Casimir inequalities for a spin-1 Heisenberg strip with three sites, one square and one hexagon per cell

Each cell n ∈ ℤ has spins aₙ, bₙ and cₙ of length 1 (ħ = 1), and

H = Σₙ [aₙ·bₙ + bₙ·cₙ + aₙ·bₙ₊₁ + bₙ·cₙ₊₁ + cₙ·aₙ₊₂].

Bound the ground-state energy per cell, e, in exact rationals by adding angular momenta.

Bounds are rounded outwards (lower ones down, upper ones up), but a fraction's decimal after ≈ is rounded to the nearest. The gap and percentages come from the printed bounds, and the one after “at most” is rounded up.

Averaged over n, let x = ⟨aₙ·bₙ + bₙ·cₙ⟩/2, y = ⟨aₙ·bₙ₊₁ + bₙ·cₙ₊₁⟩/2 and z = ⟨cₙ·aₙ₊₂⟩, so that e = 2x + 2y + z. A block here is two groups of spins, with one coupling inside each and one between them. The pairs in a group of total length A add up to [A(A + 1) − Σs(s + 1)]/2, and groups of lengths A ≥ B have a scalar product in [−B(A + 1), AB]. A block's lowest level, averaged over its images under the lattice's symmetries, is a linear inequality on the means, and a linear program combines these.

Single bonds give x ≥ −2, y ≥ −2 and z ≥ −2, so e ≥ −4 − 4 − 2 = −10.

Blocks of three spins:
- b₁·(a₁ + c₁) ≥ −1×(2 + 1), so x ≥ −3/2 (the last optimum had −2).
- c₁·(b₁ + a₃) ≥ −1×(2 + 1), so x + z ≥ −3 (was −4).
- b₂·(a₁ + c₃) ≥ −1×(2 + 1), so y ≥ −3/2 (was −2).
Then e = x + (x + z) + 2y ≥ −3/2 − 3 − 3 = −15/2 = −7.5. An optimal point is x = −3/2, y = −3/2, z = −3/2.

Blocks of four spins:
- b₁·(a₁ + c₁ + c₂) ≥ −1×(3 + 1), so 2x + y ≥ −4 (was −9/2).
- b₂·(a₁ + a₂ + c₃) ≥ −1×(3 + 1), so x + 2y ≥ −4 (was −9/2).
- c₂·(b₁ + b₂ + a₄) ≥ −1×(3 + 1), so x + y + z ≥ −4 (was −9/2).
Then e = (1/3)(2x + y) + (1/3)(x + 2y) + (x + y + z) ≥ −4/3 − 4/3 − 4 = −20/3 ≈ −6.6667. An optimal point is x = −4/3, y = −4/3, z = −4/3.

Blocks of five spins:
- b₂·(a₁ + a₂ + c₂ + c₃) ≥ −1×(4 + 1), so x + y ≥ −5/2 (was −8/3).
Then e = (x + y) + (x + y + z) ≥ −5/2 − 4 = −13/2 = −6.5. An optimal point is x = −1, y = −3/2, z = −3/2. Such blocks of six gain nothing in x, y and z alone.

Bring in the uncoupled p = ⟨bₙ·aₙ₊₁ + cₙ·bₙ₊₁⟩/2, q = ⟨bₙ·bₙ₊₁⟩, r = ⟨bₙ·aₙ₊₂ + cₙ·bₙ₊₂⟩/2 and t = ⟨bₙ·aₙ₊₃ + cₙ·bₙ₊₃⟩/2, which must cancel in the end:
- With b₁ + b₂ + a₄ of length 0, 1, 2 or 3, 3 c₂·(b₁ + b₂ + a₄) + b₁·b₂ + b₁·a₄ + b₂·a₄ is at least 0 − 3 = −3, −6 − 2 = −8, −9 + 0 = −9 or −12 + 3 = −9, so 3x + 3y + 3z + q + r + t ≥ −9.
- With b₁ + c₁ of length 0, 1 or 2, −b₂·(b₁ + c₁) + b₁·c₁ is at least 0 − 2 = −2, −1 − 1 = −2 or −2 + 1 = −1, so x − p − q ≥ −2.
- With b₂ + a₃ of length 0, 1 or 2, −2 b₁·(b₂ + a₃) + b₂·a₃ is at least 0 − 2 = −2, −2 − 1 = −3 or −4 + 1 = −3, so p − 2q − 2r ≥ −3.
- With b₁ + b₂ of length 0, 1 or 2, −2 a₄·(b₁ + b₂) + b₁·b₂ is at least 0 − 2 = −2, −2 − 1 = −3 or −4 + 1 = −3, so q − 2r − 2t ≥ −3.
- b₁·a₄ ≤ 1×1, so t ≤ 1.
Then e = (3/4)(x + y) + (1/8)(x + 2y) + (1/3)(3x + 3y + 3z + q + r + t) + (1/8)(x − p − q) + (1/8)(p − 2q − 2r) + (1/24)(q − 2r − 2t) − (1/4)t ≥ −15/8 − 1/2 − 3 − 1/4 − 3/8 − 1/8 − 1/4 = −51/8 = −6.375. An optimal point is x = −1, y = −3/2, z = −11/8, p = 1/4, q = 3/4, r = 7/8, t = 1.

All two-group blocks of up to six among nine consecutive spins (ordered a₁, b₁, c₁, a₂, …), with 16 unknowns, give e ≥ −6.1830 from 15 inequalities, a separate certificate that is not printed. The uncoupled p, q, r and t were picked with hindsight, by trying subsets of the means in this program's certificate.

From above, take products of blocks in which two groups at full length are coupled to their least total spin. The projection theorem gives the moments, and a bond between blocks has their product. Periods of 1, 2 and 3 cells were searched.
- Single spins, repeated every cell: point a₁, c₁ up and b₁ down. Then x = −1, y = −1 and z = 1, so e ≤ −3.
- Pairs: nothing lower was found.
- Up to five spins, repeated every three cells: couple a₁ + a₂ + c₂ (spin 3) with b₁ + b₂ (spin 2) to total spin 1, pointing up, so that, for example, ⟨a₁·b₁⟩ = −4/3, ⟨aᶻ₁⟩ = 2/3 and ⟨bᶻ₁⟩ = −1/2; couple c₁ + b₃ (spin 2) with a₃ + c₃ (spin 2) to a singlet, so that, for example, ⟨c₁·a₃⟩ = −3/2. Then x = (−3×4/3 − 2×3/2 + 0)/6 = −7/6, y = (−2×4/3 + 4×0)/6 = −4/9 and z = (−3/2 + 4/9 + 0)/3 = −19/54, so e ≤ −193/54 ≈ −3.5741.

Numerically, weighted clusters of 8 spins certify e ≥ −6.797 (0.1 s for the best cluster tried), and a matrix-product state of bond dimension 32 certifies e ≤ −5.526 (3 s). The gap between the rational bounds −6.1830 (from all two-group blocks) and −193/54 is 2.61, about 47% of |e| ≈ 5.526. By the numerical bounds, the rational lower bound's own error is at most 26% of that gap.

The matrix-product state has x = −1.013, y = −1.157, z = −1.187, p = −0.158, q = 0.641, r = 0.494 and t = 0.785 (uncertified). Its excess over −51/8, which includes its own error, is the sum of each inequality's slack times its multiplier:

inequality | slack | multiplier | product
x + y ≥ −5/2 | 0.330 | 3/4 | 0.248
x + 2y ≥ −4 | 0.673 | 1/8 | 0.084
3x + 3y + 3z + q + r + t ≥ −9 | 0.849 | 1/3 | 0.283
x − p − q ≥ −2 | 0.504 | 1/8 | 0.063
p − 2q − 2r ≥ −3 | 0.572 | 1/8 | 0.072
q − 2r − 2t ≥ −3 | 1.083 | 1/24 | 0.045
t ≤ 1 | 0.215 | 1/4 | 0.054

These products, from the rounded means, add up to 0.849.

With coupling J on the z bonds, e = 2x + 2y + Jz. Leaving out the uncoupled pairs, the inequalities above give:

J | optimal x, y, z | e ≥
0 to 2 | −1, −3/2, −3/2 | −5 − (3/2)J
2 to 4 | −1, −1, −2 | −4 − 2J